A two-dimensional exciton near a dielectric interface

At the distance d = 0.5 begins a medium with 1/9 times the permittivity, so v = 1/r + 0.8/√(r² + 1). In excitonic units the relative motion in the continuum plane has H = −½∇² + V, with V = −v. Enclose E, the second level with angular momentum m = 0.

Bounds are rounded outwards (lower ones down, upper ones up), and coefficients so as to lower each tangent and raise the parabola. Gaps and percentages come from the printed numbers.

Near 0, v ≈ 1/r + 0.8, and far out v ≈ 1.8/r − 0.4/r³. Since V ≥ −1.8/r, the Coulomb level with one node, n = 3/2, gives E ≥ −1.8²/(2·1.5²) = −18/25. V is convex in 1/r, so it lies above its tangent at r = 1.6, −0.12 − 1.488/r. Hence E ≥ −0.12 − 1.488²/(2·1.5²) ≥ −0.613. V is concave in r², so it lies below the parabola −0.5123 + 0.00625r² that touches at r = 5.2. Its frequency is ω = √0.0125, so E ≤ −0.5123 + 3ω ≤ −0.1768.

Some values, each from the unrounded v:
r | r·v | V | tangent | parabola
0.08 | 1.06 | −13.3 | −18.7 | −0.512
0.3 | 1.23 | −4.10 | −5.08 | −0.512
0.7 | 1.46 | −2.08 | −2.25 | −0.509
1 | 1.57 | −1.57 | −1.61 | −0.506
2 | 1.72 | −0.858 | −0.864 | −0.487
3 | 1.76 | −0.586 | −0.616 | −0.456
4 | 1.78 | −0.444 | −0.492 | −0.412
7 | 1.79 | −0.256 | −0.333 | −0.206
10 | 1.80 | −0.180 | −0.269 | 0.113

Temple's E ≥ ⟨H⟩ − variance/(ρ − ⟨H⟩) needs a floor ρ under all but two levels of m = 0. The tangent at r = 3.7, with n = 5/2, gives −0.0143 − 1.72²/(2·2.5²) ≥ −0.251. That is used as ρ.

Lehmann's and Ritz's bounds from (1 + (α − 2)r)exp(−αr), with a geometric sequence of α chosen afresh in each row. The moments (uncertified) are Ritz's, and the variance is that of the mixture with the highest Temple bound. Gaps are relative to the binding at the best upper bound.
functions | first α | ratio | ⟨r⟩ | ⟨v⟩ | variance | lower | upper | gap/binding | seconds, given the α
2 | 1 | 1.3 | 2.67 | 0.931 | 1.3e-4 | −0.51240 | −0.51189 | 0.0010 | 0.03
3 | 1 | 1.5 | 2.64 | 0.947 | 9.2e-5 | −0.51232 | −0.51197 | 6.8e-4 | 0.03
4 | 1 | 1.5 | 2.64 | 0.947 | 1.7e-5 | −0.512016 | −0.511974 | 8.2e-5 | 0.03
6 | 1 | 1.3 | 2.64 | 0.945 | 2.0e-7 | −0.51199281 | −0.51199203 | 1.5e-6 | 0.04
9 | 1 | 1.2 | 2.64 | 0.945 | 1.0e-9 | −0.5119920879 | −0.5119920853 | 5.1e-9 | 0.05

So −0.5119920879 ≤ E ≤ −0.5119920853. Half of the variance comes from r < 1.1 with two functions, and from r < 6.7 with 9. Relative to the binding energy, the earlier lower bounds fall short of the best upper one by 41% (Coulomb) and 20% (tangent).

Varying d:
d | tangent | parabola | lower | upper
0.175 | −0.7 | −0.1795 | −0.58164 | −0.58163
0.35 | −0.653 | −0.1783 | −0.53822 | −0.53821
0.5 | −0.613 | −0.1768 | −0.51200 | −0.51199
0.7 | −0.564 | −0.1743 | −0.48355 | −0.48354
1.4 | −0.4518 | −0.1628 | −0.41433 | −0.41432